Bounds on the strength of the ¹A₁ → ¹B₂ line of 1,8-naphthalimide

1,8-Naphthalimide, C₁₂H₇NO₂, has the SMILES O=C1NC(=O)c2cccc3cccc1c23, whose order numbers its heavy atoms. It is held planar, with these (y, z) in Å and their images under y → −y: O1 (2.27, −2.84), C2 (1.26, −2.16), N3 (0, −2.77), C6 (−1.24, −0.68), C7 (−2.43, 0.02), C8 (−2.44, 1.43), C9 (−1.25, 2.13), C10 (0, 1.45), C15 (0, 0.02). Hydrogens lie on the outer bisectors, with N–H = 1.01 Å and C–H = 1.09 Å. Ĥ is the Coulomb Hamiltonian of 6 of its 16 valence π electrons (96 electrons in all are frozen) in 10 orbitals: π₆² π₇² π₈² of Hartree–Fock (RHF) in 6-31G, and the 7 virtual π combinations closest to the STO-3G space. Its rounded integrals define a finite-basis problem, not the continuum one. Energies are in mEh, with totals counted from E(RHF) = −662.473 Eh. The Fock levels are π₆ −415 (16% each on O1 and O5), π₇ −350 (21% on C10), π₈ −322 (18% each on C14 and C6), π₉ 88 (14% each on C11 and C9), π₁₀ 179 (31% on C15), π₁₁ 193 (12% each on C13 and C7), π₁₂ 233 (20% each on C2 and C4), π₁₃ 337 (16% each on C2 and C4), π₁₄ 359 (17% each on C13 and C7) and π₁₅ 489 (18% on C15). Percentages are uncertified weights of orbitals on atoms and, below, of vectors in excitations i → a of the RHF determinant (only the largest are listed). The active orbitals are then relaxed to minimize the mean energy of the two states below (CASSCF), and keep their names.

ψ₀ is the lowest of 2510 ¹A₁ states and ψ₁ the lowest of 2440 ¹B₂ states (in C₂v), ω above it. Bound T = |⟨ψ₁|Σy|ψ₀⟩|, with the sum over electrons, in bohr, and this component's oscillator strength f = ⅔ωT² (ω in Eh), given sharp floors under the next level of each symmetry. The trial pairs φ₀, φ₁ start from the determinant with RHF's occupations and its best combination of single excitations (rank 0/1), and are improved by configuration interaction up to the given excitation ranks. Bounds are rounded outwards. Widths are taken from the printed bounds; other table entries, intermediate steps and diagnostics use unrounded values.

As an exception, the bounds on f come from the printed ones on T and ω. The sines s₀ and s₁ and the margin e are rounded up, and the percentage after “at least” down.

ψ₁ is 56% π₇ → π₉ and 29% π₈ → π₁₀. The second levels, rounded down and proved by untimed Cholesky factorizations, are β = 156 for ¹A₁ (85% π₈ → π₉) and 215 for ¹B₂ (37% π₆ → π₉). Filling the highest eigenvalues of y in these orbitals, 4.6, 3.42 and 3.06, with 6 electrons gives ‖Σy‖ ≤ 22.2.

A trial state with mean energy E and spread σ is within an angle tan θ ≤ σ/(β − E) of its target; call the resulting sines s₀ and s₁. Let t = |⟨φ₁|Σy|φ₀⟩|, and let Δ_j = √(‖Σy φ_j‖² − t²) be the size of whatever else the operator makes of φ_j. Splitting each ψ along and across its φ, Cauchy–Schwarz puts T within e = s₁Δ₀ + s₀Δ₁ + s₀s₁‖Σy‖ of t cos θ₀ cos θ₁.

At rank 4/5, tan θ₀ ≤ 8.861/(156 + 48.496) and tan θ₁ ≤ 2.935/(215 − 141.732), so s₀ = 0.0433 and s₁ = 0.0401. There t = 0.5498, Δ₀ = 3.62 (47% π₈ → π₁₀ and 21% π₇ → π₉) and Δ₁ = 3.65 (19% π₇² → π₉² and 17% π₇ → π₁₁). So e = 0.0401×3.62 + 0.0433×3.65 + 0.0433×0.0401×22.2 ≈ 0.342, and T lies between 0.9983×0.5498 − e and 0.5498 + e, in [0.20, 0.90]. Temple's corrections σ²/(β − E) are 0.384 and 0.118, which put ω in [190.11, 190.62] about E₁ − E₀ = 190.228.
trial pair | dimensions | ms | t | Δ₀ | Δ₁ | s₀ | s₁ | T | ω | f
rank 0/1 | 1/10 | 0.4 | 0.7207 | 4.20 | 4.34 | 0.777 | 0.998 | [0, 26] | [−2482, 437] | ≤ 200
rank 2/3 | 133/584 | 25 | 0.5577 | 3.70 | 3.68 | 0.291 | 0.556 | [0, 7.3] | [157, 208] | [0, 7.4]
rank 3/4 | 600/1472 | 330 | 0.5523 | 3.66 | 3.65 | 0.227 | 0.246 | [0, 3.6] | [184, 200] | [0, 1.8]
rank 4/5 | 1518/2204 | 1400 | 0.5498 | 3.62 | 3.65 | 0.0433 | 0.0401 | [0.20, 0.90] | [190.11, 190.62] | [0.005, 0.103]
rank 5/6 | 2256/2440 | 2300 | 0.5499 | 3.62 | 3.65 | 0.0237 | <10⁻⁷ | [0.46, 0.64] | [190.25, 190.37] | [0.026, 0.052]

At rank 4/5, 46% of e comes from the lower state's angle alone; the upper state is 73 below its β, and the lower one 204. At rank 5/6, where one trial state is all but exact, T's interval, of first order in the errors, is 33% of its middle wide, while ω's, of second order, is 0.063%. This space has no diffuse or outer correlating orbitals, so the real line can lie far from the model's. The starting pair gives f = 0.0694, at least 33% too high.